Sturmian bounds for Li₂He₂H₃¹²⁺ as a piece of the body-centred cubic lattice

Nuclei 1–7, of charges 1, 1, 3, 2, 2, 3, 1, are fixed at (0,0,1), (1,1,0), (1,1,2), (2,0,1), (2,2,1), (3,1,0) and (4,2,1), in units of 0.6/√3. An electron in ℝ³, at distances r₁, …, r₇ from them, has H = −½Δ − 1/r₁ − 1/r₂ − 3/r₃ − 2/r₄ − 2/r₅ − 3/r₆ − 1/r₇ in atomic units. We enclose its ground energy E.

Bounds are rounded outwards (lower ones down, upper ones up), and the ratios Mv/v up for E's lower bound and down for its upper one. Gaps and percentages of −E come from the printed bounds.

The point group is C₁, and no two sites are equivalent. The table gives the distances Rᵢⱼ, the potential of the other charges Zⱼ, and ⟨H⟩ (rounded up) in each nucleus's own 1s orbital. Distances, overlaps and matrices are shown rounded, but used unrounded.
site | to 1 | to 2 | to 3 | to 4 | to 5 | to 6 | to 7 | Σ Zⱼ/Rᵢⱼ | 1s energy
1 | 0 | 0.6 | 0.6 | 0.693 | 0.980 | 1.15 | 1.55 | 14.9 | −9.70
2 | 0.6 | 0 | 0.693 | 0.6 | 0.6 | 0.693 | 1.15 | 17.9 | −10.4
3 | 0.6 | 0.693 | 0 | 0.6 | 0.6 | 0.980 | 1.15 | 13.7 | −17.4
4 | 0.693 | 0.6 | 0.6 | 0 | 0.693 | 0.6 | 0.980 | 17.0 | −15.9
5 | 0.980 | 0.6 | 0.6 | 0.693 | 0 | 0.6 | 0.693 | 17.0 | −15.9
6 | 1.15 | 0.693 | 0.980 | 0.6 | 0.6 | 0 | 0.6 | 13.7 | −17.4
7 | 1.55 | 1.15 | 1.15 | 0.980 | 0.693 | 0.6 | 0 | 14.1 | −9.52
Site 3 gives E ≤ −17.4, and merging all 13 units of charge gives E ≥ −84.5.

In the inner product of −½Δ + k²/2, k/rᵢ = Σₙ Pᵢₙ/n, where Pᵢₙ projects on the n² Sturmians of shell n about site i (hydrogen orbitals, all with exponent k). So H ≥ −k²/2 exactly when K = Σ ZᵢPᵢₙ/n is at most k (Birman–Schwinger). Past shell N, replacing 1/n by 1/(N+1) raises K and gives a lower bound on E, while replacing it by 0 gives an upper bound. As Σₙ Pᵢₙ = 1, either leaves a finite matrix.

For N = 1, K ≤ 6.5 + ½Σ ZᵢPᵢ₁, and that sum's nonzero eigenvalues are those of Mᵢⱼ = S(Rᵢⱼ)Zⱼ, with the overlap S(R) = (1+kR)e^(−kR). For a positive v, the top one lies between the least and greatest (Mv)ᵢ/vᵢ (Collatz–Wielandt). At k = 8.1, S(0.6) = 0.045, S(0.693) = 0.024, S(0.980) = 0.0032, S(1.15) = 0.00094 and the rest are under 0.0005. Here are M and a v:
M | 1 | 2 | 3 | 4 | 5 | 6 | 7 | v | Mv/v
1 | 1 | 0.045 | 0.136 | 0.048 | 0.006 | 0.003 | <0.001 | 1 | 1.379
2 | 0.045 | 1 | 0.072 | 0.091 | 0.091 | 0.072 | 0.001 | 1 | 1.518
3 | 0.045 | 0.024 | 3 | 0.091 | 0.091 | 0.010 | 0.001 | 2 | 3.136
4 | 0.024 | 0.045 | 0.136 | 2 | 0.048 | 0.136 | 0.003 | 1 | 2.667
5 | 0.003 | 0.045 | 0.136 | 0.048 | 2 | 0.136 | 0.024 | 1 | 2.667
6 | 0.001 | 0.024 | 0.010 | 0.091 | 0.091 | 3 | 0.045 | 2 | 3.136
7 | <0.001 | 0.001 | 0.003 | 0.006 | 0.048 | 0.136 | 1 | 1 | 1.334
So K ≤ 6.5 + 3.136/2 ≤ 8.1, and E ≥ −32.805.
For the upper bound, K ≥ Σ ZᵢPᵢ₁. At k = 4.3, S(0.6) = 0.271, S(0.693) = 0.202, S(0.980) = 0.077, S(1.15) = 0.042 and S(1.55) = 0.0098. Here are M and a v:
M | 1 | 2 | 3 | 4 | 5 | 6 | 7 | v | Mv/v
1 | 1 | 0.271 | 0.814 | 0.405 | 0.154 | 0.127 | 0.010 | 1 | 6.052
2 | 0.271 | 1 | 0.607 | 0.543 | 0.543 | 0.607 | 0.042 | 2 | 4.605
3 | 0.271 | 0.202 | 3 | 0.543 | 0.543 | 0.231 | 0.042 | 3 | 4.555
4 | 0.202 | 0.271 | 0.814 | 2 | 0.405 | 0.814 | 0.077 | 3 | 4.306
5 | 0.077 | 0.271 | 0.814 | 0.405 | 2 | 0.814 | 0.202 | 3 | 4.306
6 | 0.042 | 0.202 | 0.231 | 0.543 | 0.543 | 3 | 0.271 | 3 | 4.555
7 | 0.010 | 0.042 | 0.127 | 0.154 | 0.405 | 0.814 | 1 | 1 | 5.595
So K reaches 4.306 ≥ 4.3, and E ≤ −9.245.

More shells, with k tuned, give these bounds in interval arithmetic.
N | functions | tail 13/(N+1) | lower | upper | gap/(−E) | time
1 | 7 | 13/2 | −32.3 | −9.7 | 110% | 70 ms
2 | 35 | 13/3 | −22.7 | −15.3 | 36% | 50 ms
3 | 98 | 13/4 | −21.2 | −18.9 | 11% | 60 ms
4 | 210 | 13/5 | −20.85 | −20.21 | 3.1% | 0.1 s
6 | 637 | 13/7 | −20.73 | −20.57 | 0.78% | 0.7 s
8 | 1428 | 13/9 | −20.698 | −20.627 | 0.34% | 4.5 s
9 | 1995 | 13/10 | −20.691 | −20.639 | 0.25% | 7.8 s
From N = 6 to 9 the gap falls like N^−2.8. The upper bound passes site 3's −17.4 by N = 3. An uncertified Ritz calculation in 373 Gaussians gives −20.672.

A cut only misprices the weight beyond it. Here, uncertified, are the N = 9 trial state's weights ⟨Pᵢₙ⟩ in percent, the Gaussians' ⟨1/rᵢ⟩ = −∂E/∂Zᵢ, and the same derivative of the N = 2 lower bound.
site | n=1 | 2 | 3 | 4 | 5 | n>5 | ⟨1/rᵢ⟩ | at N=2
1 | 2.9 | 16.8 | 35.7 | 28.6 | 9.7 | 6.3 | 1.34 | 1.87
2 | 11.5 | 38.4 | 39.0 | 7.5 | 1.3 | 2.3 | 1.87 | 2.08
3 | 23.0 | 31.3 | 28.5 | 12.0 | 2.6 | 2.6 | 2.12 | 3.14
4 | 24.6 | 41.9 | 26.6 | 4.2 | 1.1 | 1.6 | 2.27 | 2.49
5 | 24.3 | 41.6 | 26.9 | 4.5 | 1.1 | 1.6 | 2.26 | 2.49
6 | 22.3 | 30.7 | 28.7 | 12.8 | 2.8 | 2.7 | 2.09 | 3.10
7 | 2.0 | 13.1 | 32.7 | 31.9 | 13.2 | 7.1 | 1.26 | 1.83
So ⟨−½Δ⟩ ≈ −20.67 + 1.34 + 1.87 + 3×2.12 + 2×2.27 + 2×2.26 + 3×2.09 + 1.26 ≈ 5.5. Cutting only some sites from 6 shells to 2 drops the lower bound from −20.73 to −21.07 for {6} (1.6% of −E), −21.06 for {3} (1.6%), −20.99 for {7} (1.3%), −20.95 for {1} (1.1%), −20.83 for {5} (0.48%), −20.82 for {4} (0.44%) and −20.80 for {2} (0.34%).

Multiplying every length by t, at N = 6, with the nuclear repulsion U ≥ 98.54/t:
t | E | gap/(−E) | E + U at least
0.25 | [−48.902, −48.849] | 0.11% | 345
0.5 | [−33.273, −33.193] | 0.24% | 163
0.75 | [−25.45, −25.33] | 0.47% | 105
1 | [−20.73, −20.57] | 0.78% | 77.8
1.25 | [−17.58, −17.37] | 1.2% | 61.2
1.5 | [−15.35, −15.05] | 2.0% | 50.3
2 | [−12.48, −11.88] | 5.1% | 36.7
E rises with t (Lieb–Simon), so each row's lower bound holds out to the next, starting from −84.5 at t = 0. That keeps E + U above Li²⁺'s −4.5 for all t ≤ 2.